Completing the square for H₆⁵⁺ as a crossed double fork

Nucleus 1 (charge 1) is at (0,0,0.6); nucleus 2 (charge 1) is at (0,0,−0.6); nuclei 3,4 (charge 1) are at height z = 1.32, 0.6 from the z axis, at azimuths 0° and 180°; nuclei 5,6 (charge 1) are at height z = −1.32, 0.6 from the z axis, at azimuths 90° and 270°. They are held fixed. An electron in ℝ³, at distances r₁, …, r₆ from them, has H = −½Δ − 1/r₁ − … − 1/r₆ in atomic units. We bound its ground energy E from below by an inequality that holds point by point.

Bounds are rounded outwards (lower ones down, upper ones up). Gaps, and the percentages of them closed, come from the printed numbers.

For any real vector field F, ‖∇ψ + Fψ‖² ≥ 0 shows that E is at least the infimum of W = V + ½div F − ½|F|², V being H's potential. With unit vectors uᵢ pointing away from the nuclei, div uᵢ = 2/rᵢ. So F = u₁ + u₂ + u₃ + u₄ + u₅ + u₆ cancels V exactly, but reaches |F| = 6 far away and proves only E ≥ −18.

The point group D₂d makes the sites within {1,2} and {3–6} equivalent. The distances are
site | to 1 | to 2 | to 3 | to 4 | to 5 | to 6
1 | 0 | 1.2 | 0.937 | 0.937 | 2.01 | 2.01
3 | 0.937 | 2.01 | 0 | 1.2 | 2.77 | 2.77

Keep those cusps but let F = Σ fᵢuᵢ weaken with tᵢ = rᵢ/(rᵢ + 1.5). Then V + ½div F = Σ [(fᵢ − Zᵢ)/rᵢ + ½uᵢ·∇fᵢ], Zᵢ being the charges. Tuning the coefficients, and then searching among round ones nearby, gives
f₁ = 1 − 1.5t₁ + t₁t₂ + 1.5t₁(t₅+t₆),
f₃ = 1 − 2t₃ − 2.5t₃² + t₃t₁ + 0.5t₃t₄ + 0.5t₃(t₅+t₆),
and the others by symmetry. Far away every t is 1, so Σ fᵢ = 2×3.5 + 4×(−1) = 3 and W = −4.5. At some nearer points, in floating point, with W from the two rounded columns before it:
point | all tᵢ | all fᵢ | V + ½div F | ½F² | W
centroid | 0.29 0.29 0.49 0.49 0.49 0.49 | 1.07 1.07 −0.08 −0.08 −0.08 −0.08 | −3.851 | 0.000 | −3.851
midway 1–3 | 0.24 0.51 0.24 0.39 0.61 0.61 | 1.20 0.84 0.63 0.21 −0.47 −0.47 | −3.605 | 0.221 | −3.826
midway 3–4 | 0.32 0.56 0.29 0.29 0.64 0.64 | 1.32 0.82 0.54 0.54 −0.57 −0.57 | −3.131 | 0.532 | −3.663
midway 1–5 | 0.40 0.20 0.55 0.55 0.40 0.47 | 1.00 1.11 −0.23 −0.23 0.19 −0.04 | −3.720 | 0.561 | −4.281
midway 3–5 | 0.33 0.33 0.48 0.52 0.48 0.52 | 1.11 1.11 −0.01 −0.16 −0.01 −0.16 | −3.564 | 0.619 | −4.183
At a nucleus W stays finite, but can depend on the direction of approach: −4.50 ± 0.03 at 1 and −3.75 ± 0.72 at 3. The lowest value that a search finds is −4.581, at the distances 0.47, 1.3, 1.0, 1.0, 2.0, 2.2 from the nuclei. Points prove nothing between them, so interval arithmetic covers space, up to symmetry, with about 20000 boxes, and proves W ≥ −4.59 in all of them and beyond. Hence E ≥ −4.59.

W is concave in the coefficients, so tuning them is a convex problem. The proved floors below come from unrounded coefficients, tuned with a penalty on their size and a margin far away to spare boxes; the last column is the optimum without those, on sample points and uncertified. If ten million boxes give no proof, the penalty is raised, and the table counts only the last try. Gaps are measured from the top of −4.2555 ≤ E ≤ −4.2535, which 17 Sturmian shells give in 3.6 s.
terms in fᵢ | coefficients | E ≥ | gap/(−E) | boxes | time | optimum
tᵢ | 2 | −5.45 | 28% | 9000 | 0.5 s | −5.43
up to tᵢ² | 4 | −4.85 | 14% | 30000 | 0.3 s | −4.84
up to tᵢ⁴ | 8 | −4.77 | 12% | 200000 | 0.7 s | −4.74
up to tᵢ², tᵢtⱼ | 11 | −4.43 | 4.1% | 900000 | 4.4 s | −4.42
up to tᵢ³, tᵢtⱼ | 13 | −4.33 | 1.8% | 2000000 | 7.7 s | −4.326
up to tᵢ⁴, tᵢtⱼ, tᵢ²tⱼ, tᵢtⱼ² | 29 | −4.298 | 1.0% | 6000000 | 24 s | −4.265

From the optimum −4.84, two more powers of tᵢ close 17% of the gap, and the products tᵢtⱼ instead close 72%. Leaving out one product and its symmetric partners widens the fourth row's optimal gap by under a fifth for t₁t₂ (1.2 apart), t₁t₃ (0.937 apart), t₁t₅ (2.01 apart), t₃t₄ (1.2 apart) or t₃t₅ (2.77 apart).